Bounds on the magnetization of the site-dependent Hubbard model on the dimerized chain at n = 1

Spin-½ electrons move on an infinite one-dimensional lattice with sites A and B in each cell. Each cell's bonds, with the far end's cell offset in brackets, are of two types:
  α (strong): A–B, with t = 1
  β (weak): B–A(1), with t = 0.8
Each site has two bonds.

  H = −Σ_bonds t T_ij + Σ_sites (U/2) q_i²,

with T_ij = Σ_σ (c†_iσ c_jσ + h.c.) and q_i = n_i − 1. Here U = 0 on A; U = 4 on B. There is n = 1 electron per site. Let m be twice the total Sᶻ per site, and e(m) the lowest energy per site at that m. How large can m be in a ground state, with and without a field term −b m?

Bounds are rounded outwards (lower ones down, upper ones up), the lines' intercepts down and trial values Φ up; a tiny safety margin can shift even round values. Percentages come from the printed numbers, and the percentage of saturation is rounded up.

Lower bounds come from Anderson's argument. In a symmetry-averaged state equivalent terms have equal means, so one cell of H − 2bSᶻ has the same mean as any cluster operator h with the same total coefficient for each type of term. That mean is at least the lowest level of h over all particle numbers. The coefficients are optimized on the sites A0 B0 A1 B1, and then on A0 B0 A1 B1 A2 B2 A3, there with T_ij and S_i·S_j allowed on further pairs (S_i the spin at i), in 4 s a point. Sites are named by position, so B1 is site B of cell 1. Upper bounds are from matrix-product states of bond dimension up to 56. The gap between the two is given relative to the energy 0.7757 that the lowest trial state gains over uncorrelated sites, filled at random so as to minimize just the on-site terms. These have energy 0.

At m = 1/4, with sites numbered from 1 as listed, the coefficients on four sites, at b = 0.52, round to
  h = −0.57 T_12 − 0.43 T_34 − 0.8 T_23 + 1.73 q_2² + 0.27 q_4² − 0.28 Sᶻ_1 − 0.76 Sᶻ_3 − 0.75 Sᶻ_2 − 0.29 Sᶻ_4.
With 0, 1, 2, … electrons the lowest levels are about 2.00, −0.55, −1.25, −1.773, −1.815, −1.773, −1.25, −0.55, 2.00. The proved minimum gives e ≥ [−1.8146 + 0.52 × 0.5]/2 = −0.7773.

At m = 3/4, the coefficients on four sites, at b = 1.23, round to
  h = −0.93 T_12 − 0.07 T_34 − 0.8 T_23 + 2.03 q_2² − 0.03 q_4² − 1.27 Sᶻ_1 − 1.19 Sᶻ_3 − 2.36 Sᶻ_2 − 0.1 Sᶻ_4.
The levels are about 2.00, −1.70, −2.32, −2.460, −2.460, −2.460, −2.32, −1.70, 2.00. The proved minimum gives e ≥ [−2.4601 + 1.23 × 1.5]/2 ≥ −0.3076. A separate certificate, not shown, has less rounded coefficients, and its own minimum over all particle numbers gives −0.3074.

The table's other lower bounds, including all those on 7 sites, come from separate certificates that are not shown. Unless stated otherwise, what follows uses the better lower bound in each row. Full polarization is m = 1. Each certificate holds at every m, as a line of slope b below e(m).
m | lower bound, 4 sites | lower bound, 7 sites | upper bound | gap | the better bound's line
0 | −0.8748 | −0.7941 | −0.7757 | 2.4% | −0.7941
1/4 | −0.7773 | −0.7288 | −0.7043 | 3.2% | −0.8608 + 0.528m
1/3 | −0.7307 | −0.6807 | −0.6585 | 2.9% | −0.8884 + 0.623m
1/2 | −0.6147 | −0.5532 | −0.5336 | 2.5% | −1.0332 + 0.96m
2/3 | −0.4098 | −0.3845 | −0.3725 | 1.5% | −1.0852 + 1.051m
3/4 | −0.3074 | −0.2929 | −0.2830 | 1.3% | −1.1712 + 1.171m
The fully polarized state is a single product state, with e(1) = 0 exactly.

Without a field, no line may lie above a trial energy at the ground state's m. Here the state with m = 0 reaches −0.7757, so m ≤ (−0.7757 + 0.8608)/0.528 ≤ 0.17. That is 17% of saturation at most. By convexity and spin reversal e(0) is the minimum, so full polarization costs at least 0.0000 + 0.7757 = 0.7757 and at most 0.0000 + 0.7941 = 0.7941 per site. To beat the state with m = 3/4, saturation needs b ≥ (0.0000 + 0.2830)/0.25 ≥ 1.132.

In a field, m minimizes e − bm. A line a + sm and a trial value Φ of e − bm then require a + (s − b)m ≤ Φ.
  At b = 0.2 the state with m = 0 reaches −0.7757, so m ≤ (−0.7757 + 0.8608)/(0.528 − 0.2) ≤ 0.26.
  At b = 0.5 the state with m = 1/4 reaches −0.8293, so m ≥ (−0.8293 + 0.7941)/(0 − 0.5) ≥ 0.07 and m ≤ (−0.8293 + 1.0332)/(0.96 − 0.5) ≤ 0.45.
  At b = 0.7 the state with m = 1/3 reaches −0.8918, so m ≥ (−0.8918 + 0.8608)/(0.528 − 0.7) ≥ 0.18 and m ≤ (−0.8918 + 1.0332)/(0.96 − 0.7) ≤ 0.55.
  At b = 0.9 the state with m = 1/2 reaches −0.9836, so m ≥ (−0.9836 + 0.8884)/(0.623 − 0.9) ≥ 0.34 and m ≤ (−0.9836 + 1.0852)/(1.051 − 0.9) ≤ 0.68.

Convexity also brackets the field that holds a given m between chords:
  m = 1/4: b ≥ (−0.7288 + 0.7757)/0.25 ≥ 0.18 and b ≤ (−0.5336 + 0.7288)/0.25 ≤ 0.79
  m = 1/3: b ≥ (−0.6807 + 0.7757)/(1/3) ≥ 0.28 and b ≤ (−0.5336 + 0.6807)/(1/6) ≤ 0.89
  m = 1/2: b ≥ (−0.5532 + 0.6585)/(1/6) ≥ 0.63 and b ≤ (−0.2830 + 0.5532)/0.25 ≤ 1.09
  m = 2/3: b ≥ (−0.3845 + 0.5336)/(1/6) ≥ 0.89 and b ≤ (0.0000 + 0.3845)/(1/3) ≤ 1.16
  m = 3/4: b ≥ (−0.2929 + 0.5336)/0.25 ≥ 0.96 and b ≤ (0.0000 + 0.2929)/0.25 ≤ 1.18